Four spinless fermions on a ring with a sideways force

Four spinless fermions (ħ = m = 1) move in the continuum on a ring of circumference 12, with −6 ≤ x ≤ 6, in the potential v(x) = −0.5 cos(πx/6). They have the Gaussian repulsion w(r) = 0.5 exp(−4r²) along the chord r = (12/π)|sin(πΔx/12)|. E is the lowest level without flux. What does a flux Φ of half a quantum do?

Bounds, including those on one-particle levels, are rounded outwards (lower ones down, upper ones up). Gaps come from the printed numbers.

The lowest one-particle levels are:
Φ | orbital | free wavenumber | energy to first order in v | certified at least
0 | 1 | 0 | 0 + 0 | −0.3240
0 | 2, 3 | ±(1/6)π | 0.1371 + 0 ± 0 | 0.0088, 0.2780
0 | 4, 5 | ±(1/3)π | 0.5483 + 0 ± 0 | 0.5851, 0.6392
0 | 6, 7 | ±(1/2)π | 1.2337 + 0 ± 0 | 1.2598, 1.2605
½ | 1, 2 | ±(1/12)π | 0.0343 + 0 ± 0.2500 | −0.3239, 0.0064
½ | 3, 4 | ±(1/4)π | 0.3084 + 0 ± 0 | 0.3048, 0.4664
½ | 5, 6 | ±(5/12)π | 0.8567 + 0 ± 0 | 0.8922, 0.9003
Dropping w gives E ≥ −0.3240 + 0.0088 + 0.2780 + 0.5851 = 0.5479.

A preliminary trial state gives E ≤ 0.57. Bazley's inequality w ≥ P[P(w + c)⁻¹P]⁻¹P − c holds for any projection P and shift c > 0. If P keeps the orbital products with energy under the cutoff 0.57 + 6c, all others stay at or above 0.57, and a finite matrix gives the bound. Projected singly, the pairs in the orbitals (1,2,3,4), even or odd under exchange, would trade means for harmonic means:
pair | number | ⟨w⟩ | 1/⟨1/(w + 0.05)⟩ − 0.05
(1,2) odd | 1 | 0.050 − 0.046 ≈ 0.004 | 0.001
(1,3) odd | 1 | 0.0279 − 0.0252 ≈ 0.0027 | 0.0009
(1,4) odd | 1 | 0.0289 − 0.0252 ≈ 0.0037 | 0.0012
(2,3) odd | 1 | 0.0358 − 0.0320 ≈ 0.0038 | 0.0012
(2,4) odd | 1 | 0.033 − 0.029 ≈ 0.004 | 0.001
(3,4) odd | 1 | 0.042 − 0.038 ≈ 0.004 | 0.001
First order is about 0.5479 + 0.004 + 0.0027 + 0.0037 + 0.0038 + 0.004 + 0.004 ≈ 0.570. The cutoff 0.87 keeps two states and gives 0.555. The best trial state's main configurations in the first eight orbitals have these uncertified weights.
orbitals | energy | in that matrix's lowest state | in the best trial state
(1,2,3,4) | −0.3240 + 0.0088 + 0.2780 + 0.5851 = 0.5479 | 1.0000 | 0.9992
(1,2,4,5) | −0.3240 + 0.0088 + 0.5851 + 0.6392 = 0.9091 | left out | 0.0005
all others | – | under 0.0005 | 0.0003

Rayleigh–Ritz gives upper bounds, and gaps are relative to w's effect, 0.0215.
c | cutoff | states | lower | upper | gap | time
0.05 | 0.87 | 2 | 0.555 | 0.571 | 74% | 60 ms
0.15 | 1.47 | 6 | 0.5600 | 0.5699 | 46% | 60 ms
0.3 | 2.37 | 24 | 0.5632 | 0.5698 | 31% | 70 ms
0.5 | 3.57 | 62 | 0.5653 | 0.5697 | 20% | 80 ms
1 | 6.57 | 270 | 0.5675 | 0.5696 | 9.8% | 0.14 s
2 | 12.57 | 1151 | 0.56879 | 0.56941 | 2.9% | 1.5 s
At the fixed cutoff 6.57, c = 0.05 gives 0.5586, c = 0.5 gives 0.5661, c = 1 gives 0.5675 and c = 1.1 gives only the omitted states' 6.57 − 6 × 1.1 = −0.03. Altogether 0.56879 ≤ E ≤ 0.56941.

The same method encloses the other state.
state | bound without w | main orbitals and weight | lower | upper | minus E
lowest level at Φ = ½ | 0.4537 | (1,2,3,4), over 99% | 0.47221 | 0.47276 | [−0.09720, −0.09603]
The flux lowers the ground state by between 0.09603 and 0.09720.

Other repulsions give:
w | ground state at Φ = 0 | at Φ = ½ | shift
0.05 exp(−4r²) | [0.55026, 0.55028] | [0.45581, 0.45583] | [−0.09447, −0.09443]
0.125 exp(−4r²) | [0.55346, 0.55355] | [0.45864, 0.45872] | [−0.09491, −0.09474]
0.25 exp(−4r²) | [0.55862, 0.55893] | [0.46321, 0.46348] | [−0.09572, −0.09514]
0.75 exp(−4r²) | [0.5774, 0.5797] | [0.4798, 0.4819] | [−0.0999, −0.0955]